Two-dimensional He with a screening length of 15, odd under reflection: a lower bound from the local energy, built term by term

Electrons 1 and 2 move in the xy plane around a fixed nucleus of charge 2. Their distances from it are a and b, and from each other u, and ∇ acts on the coordinates of both. A plasma screens each interaction over a length of 15. E is the lowest level with orbital angular momentum 0 whose spatial wave function is odd under y → −y. In atomic units
  H = −∇²/2 + V, with V = −2 exp(−a/15)/a − 2 exp(−b/15)/b + exp(−u/15)/u.
A large variational calculation gives E ≈ −1.08350 (computed). The task is to prove a lower bound without a basis set.

For x ≥ 0, 1 − 2x/(2 + x) ≤ exp(−x) ≤ 1 − 12x/(12 + 6x + x²). So for lower bounds V may be replaced by the smaller, rational
  V = −2/a − 2/b + 1/u + 360/(2700 + 90a + a²) + 360/(2700 + 90b + b²) − 2/(30 + u).
The configurations are |a − b| ≤ u ≤ a + b. The cosines of the triangle's angles at 1, 2 and the nucleus are c₁ = (a² + u² − b²)/(2au), c₂ = (b² + u² − a²)/(2bu) and c = (a² + b² − u²)/(2ab). The Cartesian coordinates x₁, y₁, x₂, y₂ are measured from the nucleus. The lowest state is unique and has no nodes beyond those that its symmetry forces, so it is χ times a function of a, b and u that is symmetric in a and b, where χ = x₁y₂ − y₁x₂. As ∇²χ = 0, ∇²(χf) = χΔf, where Δf = ∇²f + 2∇χ·∇f/χ. Then
  |∇a|² = 1, |∇b|² = 1, |∇u|² = 2, ∇a·∇b = 0, ∇a·∇u = c₁, ∇b·∇u = c₂, Δa = 3/a, Δb = 3/b, Δu = 6/u.

The local energy of φ = χ exp(−S) is
  W = Hφ/φ = V + ΔS/2 − |∇S|²/2.
For any state ψ of this form, integration by parts gives ⟨ψ|H − W|ψ⟩ = ∫|∇ψ − ψ∇φ/φ|²/2 ≥ 0, so E ≥ inf W (Barta's inequality). Here S must be finite inside the region. It may have cusps, but no kink across a surface, which would add a delta function to W. W is concave in the coefficients of S, so optimizing them is a convex problem with one constraint for each configuration, and only a few constraints are active. Adding a multiple of f to S changes W at the rate Δf/2 − ∇S·∇f. It can raise the best bound by at most its coefficient times the sum of these rates, weighted by the active constraints' Lagrange multipliers. Limits are for ε → 0⁺. Where W diverges, the constraint is that its leading coefficient is not negative, and the rates are those of that coefficient. The rates use the printed coefficients. Multipliers and optimized values are only computed. The multipliers add up to 1, apart from those where W diverges, and negligible ones are left out. “Proved” means that W ≥ the bound, with its denominators cleared, was verified rigorously for all configurations by Bernstein subdivision. Proved bounds are rounded down, and the gaps and their percentages come from the bounds and E as printed.

Start with S = α(a + b) + βu, for which
  W = (3α − 4)/(2a) + (3α − 4)/(2b) + (3β + 1)/u − α² − β² − αβc₁ − αβc₂ + 360/(2700 + 90a + a²) + 360/(2700 + 90b + b²) − 2/(30 + u).
With β = 0.002 and α = 1.34, E ≥ −1.81 is proved, which leaves a gap of 0.73 to the computed E.
At the optimum, the active constraints are:
  (1) a = 2/ε, b = 1/ε, u = 1/ε (both far away, in line on the same side of the nucleus): W → −α² − β², multiplier 0.992
  (2) a = 2500, b = 2500, u = 5000 (in line on opposite sides of the nucleus): multiplier 0.008
  (3) a = 2 + ε, b = ε, u = 2 (electron 2 at the nucleus, in line on the same side of the nucleus): εW → 3α/2 − 2, multiplier 1.8
Constraint (2) lies on a = 0.5u, b = 0.5u, where
  W = (6α + 3β − 7)/u − (α + β)² + 720/(2700 + 45u + 0.25u²) − 2/(30 + u).

Each new term comes from a scan of simple ones, with constants sized from the variational wave function. Every candidate in turn is added, with all the coefficients roughly optimized, and one is picked by how much of the gap it closes, with a penalty for a long Δf. The other candidates shown are sampled afterwards, favouring those that gain, but leaving out any that beat it or nearly tie. Pairs of the candidates shown are tried too, though some may be skipped. A pair is kept only if it looks clearly better than those tried that include the term picked and have no tiny coefficient. The search also tries dropping a term that it added earlier, or changing any constant in it. These tries are reported only when they are adopted.

Round 1. About 110 candidates are tried for a term γf, including these:
  f = ln(5 + a) + ln(5 + b), Δf = 3/(a(5 + a)) − 1/(5 + a)² + 3/(b(5 + b)) − 1/(5 + b)².
  f = au/(a + u) + bu/(b + u).
  f = ab/(a + b), Δf = 3a/(b(a + b)) + 3b/(a(a + b)) − 5a/(a + b)² − 5b/(a + b)² + 4ab/(a + b)³.
  f = 1/(5 + a + b + u), Δf = −3/(a(5 + a + b + u)²) − 3/(b(5 + a + b + u)²) − 6/(u(5 + a + b + u)²) + 4(2 + c₁ + c₂)/(5 + a + b + u)³.
  f = b²/(a + u) + a²/(b + u), Δf = 8/(a + u) − 3b²/(a(a + u)²) − 6b²/(u(a + u)²) − 4bc₂/(a + u)² + 2b²(3 + 2c₁)/(a + u)³ + 8/(b + u) − 3a²/(b(b + u)²) − 6a²/(u(b + u)²) − 4ac₁/(b + u)² + 2a²(3 + 2c₂)/(b + u)³.
  f = au/(2 + a + b + u) + bu/(2 + a + b + u).
  f = abu/(2 + a + b + u)³.
With all the coefficients optimized again:
  f | rates at (1), (2), (3) | weighted sum | best γ | bound
  ln(5 + a) + ln(5 + b) | 0, −0.0011, 0.3 | 0.54 | 4.6 | −1.22
  au/(a + u) + bu/(b + u) | −0.49, −1.8, 1.5 | 2.2 | 0.27 | −1.57
  ab/(a + b) | −0.74, −0.67, 1.5 | 2.0 | 0.20 | −1.54
  1/(5 + a + b + u) | 0, 0.000000054, −0.019 | −0.034 | no gain (meaning under about 1% of what is left to gain)
  b²/(a + u) + a²/(b + u) | −2.1, −0.89, −1.5 | −4.8 | −0.083 | −1.52
  au/(2 + a + b + u) + bu/(2 + a + b + u) | −0.17, −1.3, 0.33 | 0.41 | no gain
  abu/(2 + a + b + u)³ | 0, −0.000000011, 0.028 | 0.050 | no gain
Keep ln(5 + a) + ln(5 + b), so that S = α(a + b) + βu + γ(ln(5 + a) + ln(5 + b)).
With γ = 5, β = −0.06 and α = 0.43, E ≥ −1.224 is proved, which leaves a gap of 0.14.
At the optimum, the active constraints are:
  (1) a = 4.33, b = 0.69, u = 3.64 (in line on the same side of the nucleus): multiplier 0.5
  (2) a = 1.4, b = 1.4, u = 2.8 (in line on opposite sides of the nucleus): multiplier 0.5
Constraint (1) lies on a = b + ℓ, u = ℓ for some ℓ, where
  W = (3α − 4)/(2b) + (3β + 1)/ℓ + 360/(2700 + 90b + 90ℓ + b² + 2bℓ + ℓ²) + 360/(2700 + 90b + b²) − 2/(30 + ℓ) + 3γ/(2b(5 + b)) − γ/(2(5 + b)²) + 3γ/(2(5 + b + ℓ)(b + ℓ)) − γ/(2(5 + b + ℓ)²) + (3α − 4)/(2(b + ℓ)) − (α + β + γ/(5 + b + ℓ))²/2 − (α − β + γ/(5 + b))²/2.

Round 2. About 110 candidates are tried for a term δf, including these:
  f = (a − b)²/(3 + u)², Δf = 6(a − b)/(a(3 + u)²) − 6(a − b)/(b(3 + u)²) + 4/(3 + u)² − 12(a − b)²/(u(3 + u)³) + 8(a − b)(c₂ − c₁)/(3 + u)³ + 12(a − b)²/(3 + u)⁴.
  f = (a − b)²/(1 + u), Δf = 6(a − b)/(a(1 + u)) − 6(a − b)/(b(1 + u)) + 4/(1 + u) − 6(a − b)²/(u(1 + u)²) + 4(a − b)(c₂ − c₁)/(1 + u)² + 4(a − b)²/(1 + u)³.
  f = ln(0.5 + a) + ln(0.5 + b), Δf = 3/(a(0.5 + a)) − 1/(0.5 + a)² + 3/(b(0.5 + b)) − 1/(0.5 + b)².
  f = au/(20 + a + b + u) + bu/(20 + a + b + u).
With all the coefficients optimized again:
  f | rates at (1), (2) | weighted sum | best δ | bound
  (a − b)²/(3 + u)² | −0.36, 0.059 | −0.15 | −0.52 | −1.161
  (a − b)²/(1 + u) | −2.9, 0.53 | −1.2 | −0.084 | −1.149
  ln(0.5 + a) + ln(0.5 + b) | 0.19, −0.36 | −0.085 | −0.11 | −1.212
  au/(20 + a + b + u) + bu/(20 + a + b + u) | 0.20, −0.088 | 0.056 | 1.1 | −1.185
Keep (a − b)²/(1 + u), so that S = α(a + b) + βu + γ(ln(5 + a) + ln(5 + b)) + δ(a − b)²/(1 + u).
With δ = −0.08, γ = 2.5, β = −0.11 and α = 0.84, E ≥ −1.152 is proved, which leaves a gap of 0.069.
At the optimum, the active constraints are:
  (1) a = 1.3, b = 1.3, u = 2.25 (120° apart as seen from the nucleus): multiplier 0.52
  (2) a = 3.97, b = 1.12, u = 3.39 (52° apart as seen from the nucleus): multiplier 0.48
  (3) a = ε + ε², b = ε², u = ε (both at the nucleus, in line on the same side of the nucleus): ε²W → 1.5α + 0.3γ − 2, multiplier 0.17
Constraint (1) lies on a = b, where
  W = −β²(4b² − u²)/(4b²) + (3α − 4)/b + (3β + 1)/u + 2δ/(1 + u) + 720/(2700 + 90b + b²) − 2/(30 + u) + 3γ/(b(5 + b)) − γ/(5 + b)² − (α + 0.5βu/b + γ/(5 + b))².

Round 3. About 100 candidates are tried for a term ηf, including these:
  f = u²/(10 + a + b)², Δf = 16/(10 + a + b)² − 6u²/(a(10 + a + b)³) − 6u²/(b(10 + a + b)³) − 8u(c₁ + c₂)/(10 + a + b)³ + 12u²/(10 + a + b)⁴.
  f = ab/(a + b).
  f = (b − u)²/(5 + a) + (a − u)²/(5 + b).
  f = 1/(10 + a + b), Δf = −3/(a(10 + a + b)²) − 3/(b(10 + a + b)²) + 4/(10 + a + b)³.
  f = u²/(3 + u), Δf = 16/(3 + u) − 14u/(3 + u)² + 4u²/(3 + u)³.
  f = ln(1 + u), Δf = 6/(u(1 + u)) − 2/(1 + u)².
One more from the sample is left out, because its weighted sum of rates is unreliable.
With all the coefficients optimized again:
  f | rates at (1), (2), (3) | weighted sum | best η | bound
  u²/(10 + a + b)² | −0.011, 0.030, 0 | 0.0087 | 2.4 | −1.133
  ab/(a + b) | −0.19, −0.18, 1.5 | 0.070 | 0.027 | −1.148
  (b − u)²/(5 + a) + (a − u)²/(5 + b) | −0.035, 0.68, 0 | 0.31 | 0.026 | −1.144
  1/(10 + a + b) | 0.00085, 0.0032, −0.015 | −0.00057 | −24 | −1.137
  u²/(3 + u) | −0.27, 0.53, 0 | 0.11 | 0.26 | −1.120
  ln(1 + u) | −0.28, 0.083, 0 | −0.11 | −0.29 | −1.124
Keep u²/(3 + u), so that S = α(a + b) + βu + γ(ln(5 + a) + ln(5 + b)) + δ(a − b)²/(1 + u) + ηu²/(3 + u).
With η = 0.26, δ = −0.09, γ = 2.8, β = −0.312 and α = 0.776, E ≥ −1.122 is proved, which leaves a gap of 0.039.
At the optimum, the active constraints are:
  (1) a = 3.03, b = 1.07, u = 2.87 (71° apart as seen from the nucleus): multiplier 0.67
  (2) a = 1.5, b = 1.5, u = 3 (in line on opposite sides of the nucleus): multiplier 0.3
  (3) a = 1.03, b = 0.5, u = 0.53 (in line on the same side of the nucleus): multiplier 0.03
  (4) a = ε + ε², b = ε², u = ε (both at the nucleus, in line on the same side of the nucleus): ε²W → 1.5α + 0.3γ − 2, multiplier 0.16

Round 4. About 100 candidates are tried for a term ζf, including these:
  f = (a − b)²/(3 + a + b)³, Δf = 6(a − b)/(a(3 + a + b)³) − 6(a − b)/(b(3 + a + b)³) + 4/(3 + a + b)³ − 9(a − b)²/(a(3 + a + b)⁴) − 9(a − b)²/(b(3 + a + b)⁴) + 24(a − b)²/(3 + a + b)⁵.
  f = (a − b)²/(1 + a + b), Δf = 6(a − b)/(a(1 + a + b)) − 6(a − b)/(b(1 + a + b)) + 4/(1 + a + b) − 3(a − b)²/(a(1 + a + b)²) − 3(a − b)²/(b(1 + a + b)²) + 4(a − b)²/(1 + a + b)³.
  f = u²/(10 + a + b)².
  f = u²/(1 + a + b)², Δf = 16/(1 + a + b)² − 6u²/(a(1 + a + b)³) − 6u²/(b(1 + a + b)³) − 8u(c₁ + c₂)/(1 + a + b)³ + 12u²/(1 + a + b)⁴.
  f = (b − u)³/(5 + a)² + (a − u)³/(5 + b)².
With all the coefficients optimized again:
  f | rates at (1), (2), (3), (4) | weighted sum | best ζ | bound
  (a − b)²/(3 + a + b)³ | 0.0041, 0.0093, 0.0090, 0 | 0.0058 | 2.6 | −1.110
  (a − b)²/(1 + a + b) | 0.10, 0.5, 0.36, 0 | 0.23 | 0.060 | −1.114
  u²/(10 + a + b)² | 0.0161, −0.0376, 0.0646, 0 | 0.0014 | 0.54 | −1.120
  u²/(1 + a + b)² | 0.163, −0.431, 1.33, 0 | 0.020 | no gain
  (b − u)³/(5 + a)² + (a − u)³/(5 + b)² | −0.23, 0.22, −0.12, 0 | −0.092 | −0.010 | −1.120
Keep (a − b)²/(3 + a + b)³, so that S = α(a + b) + βu + γ(ln(5 + a) + ln(5 + b)) + δ(a − b)²/(1 + u) + ηu²/(3 + u) + ζ(a − b)²/(3 + a + b)³.
With ζ = 2.6, η = 0.26, δ = −0.11, γ = 2.8, β = −0.315 and α = 0.776, E ≥ −1.111 is proved, which leaves a gap of 0.028.

So far, S = 0.776(a + b) − 0.315u + 2.8(ln(5 + a) + ln(5 + b)) − 0.11(a − b)²/(1 + u) + 0.26u²/(3 + u) + 2.6(a − b)²/(3 + a + b)³
gives E ≥ −1.111. The gap is 3.8% of the first one. Optimized, all the terms give −1.110, and leaving out one that was added earlier would give:
  without ln(5 + a) + ln(5 + b): −1.78
  without (a − b)²/(1 + u): −1.181
  without u²/(3 + u): −1.136

The search went further. Those steps are left out, as each gained little or was not proved, but they did lead to a better bound. The best one proved is E ≥ −1.107, which leaves a gap of 0.024, and comes from
  S = 0.835(a + b) − 0.315u + 2.5(ln(5 + a) + ln(5 + b)) − 0.113(a − b)²/(1 + u) + 0.22u²/(3 + u) + 2.6(a − b)²/(3 + a + b)³ + 0.9u²/(10 + a + b)².